Necessary and sufficient conditions for the finite-range well ln²(r) to bind

In the continuum in three dimensions, H = −∇² − g v(r) (ħ = 1, mass ½), with v(r) = ln²(r) for r < 1 and v = 0 beyond. For angular momenta ℓ = 0, 1, 3, 4, 5, 7 and 8, bound the coupling at which the first bound state appears.

Bounds and their coefficients are rounded outwards (lower bounds down, sufficient couplings up). The table of lower bounds and the errors come from the printed numbers.

With t = ln r and λ = ℓ + ½, a sector binds exactly when some w(t), which stands for √r times the radial function, has ∫(w′² + λ²w²) dt < g∫q w² dt, where q = r²v. Hölder's inequality and the sharp Sobolev inequality on the line then require g^p I(p) ≥ C(2λ)^(2p−1), with I(p) = ∫q^p dt and C = p^p Γ(p)²/((p − 1)^(p−1) Γ(2p)) (Glaser–Martin–Grosse–Thirring). p = 1 is Bargmann's condition.

I(1) = ∫₀¹ [r ln²(r)] dr = 1/4 = 0.25, so g ≥ 8λ
I(2) = ∫₀¹ [r³ ln⁴(r)] dr = 3/128 = 0.0234375, so g ≥ 15.084λ^(3/2)
I(3) = ∫₀¹ [r⁵ ln⁶(r)] dr = 5/1944 ≈ 0.00257202, so g ≥ 14.093λ^(5/3)
I(4) = ∫₀¹ [r⁷ ln⁸(r)] dr = 315/1048576 ≈ 0.000300407, so g ≥ 13.033λ^(7/4)
I(6) = ∫₀¹ [r¹¹ ln¹²(r)] dr = 1925/429981696 ≈ 4.47693×10⁻⁶, so g ≥ 11.621λ^(11/6)
p → ∞ is Hardy's bound. q peaks at r ≈ 0.368, where dq/dr = 2r(1 + ln r) ln r vanishes, and q ≤ 0.13534 gives g ≥ 7.3887λ².

The resulting lower bounds on g are:
ℓ | p = 1 | 2 | 3 | 4 | 6 | ∞
0 | 4.00 | 5.33 | 4.43 | 3.87 | 3.26 | 1.84
1 | 12.0 | 27.71 | 27.70 | 26.4 | 24.4 | 16.6
3 | 28.0 | 98.7 | 113.7 | 116.72 | 115.5 | 90.5
4 | 36.0 | 143 | 172 | 181.2 | 183.14 | 149
5 | 44.0 | 194 | 241 | 257.4 | 264.59 | 223
7 | 60.0 | 309 | 404 | 442 | 467.2 | 415
8 | 68.0 | 373 | 498 | 551 | 587 | 533

Martin's s-wave condition is g² ∫v dr ∫r²v dr ≥ 1. Here ∫v dr = 2 and ∫r²v dr = 2/27 ≈ 0.0740741, so g ≥ 2.59.

Any trial w gives a sufficient coupling, the left side's integral over the right's. Calogero's has a kink at r = R, and the Sobolev optimizers are smooth.
ℓ = 0: √min(r/R, R/r) with R = 0.3 gives 1/0.147058, or 6.81. √sech(ln(r/0.27)) gives (3π/8)/0.200808, or 5.867.
ℓ = 1: min(r/R, R/r)^(3/2) with R = 0.33 gives 3/0.076483, or 39.3. sech(3 ln(r/0.31)/2) gives 4/0.138888, or 28.81.
ℓ = 3: min(r/R, R/r)^(7/2) with R = 0.35 gives 7/0.037176, or 189. sech³(7 ln(r/0.33)/6) gives (64/5)/0.108609, or 117.86.
ℓ = 4: min(r/R, R/r)^(9/2) with R = 0.36 gives 9/0.029356, or 307. sech⁵(9 ln(r/0.33)/10) gives (1536/77)/0.107914, or 184.86.
ℓ = 5: min(r/R, R/r)^(11/2) with R = 0.37 gives 11/0.024197, or 455. sech⁵(11 ln(r/0.34)/10) gives (512/21)/0.0917213, or 265.82.
ℓ = 7: min(r/R, R/r)^(15/2) with R = 0.37 gives 15/0.017882, or 839. sech⁸(15 ln(r/0.34)/16) gives (98304/2431)/0.0854602, or 473.18.
ℓ = 8: min(r/R, R/r)^(17/2) with R = 0.37 gives 17/0.015810, or 1076. sech⁸(17 ln(r/0.35)/16) gives (32768/715)/0.0765818, or 598.44.

A validated node count gives the true thresholds, and relative errors are measured from the middle of its interval. The table has them for the better upper bound and for the best finite p above. Its last columns share out the latter's loss, unless that is negligible, between the two inequalities, in the true state (uncertified).
ℓ | between | upper bound's error | p | its error | Hölder's share | Sobolev's
0 | 5.8481 and 5.8482 | 0.32% | 2 | 8.9% | 72% | 28%
1 | 28.474 and 28.475 | 1.2% | 2 | 2.7% | 70% | 30%
3 | 117.540 and 117.541 | 0.27% | 4 | 0.70% | 72% | 28%
4 | 184.121 and 184.122 | 0.40% | 6 | 0.53% | 62% | 38%
5 | 265.447 and 265.448 | 0.14% | 6 | 0.32% | 70% | 30%
7 | 472.390 and 472.391 | 0.17% | 6 | 1.1% | 58% | 42%
8 | 598.019 and 598.020 | 0.070% | 6 | 1.8% | 56% | 44%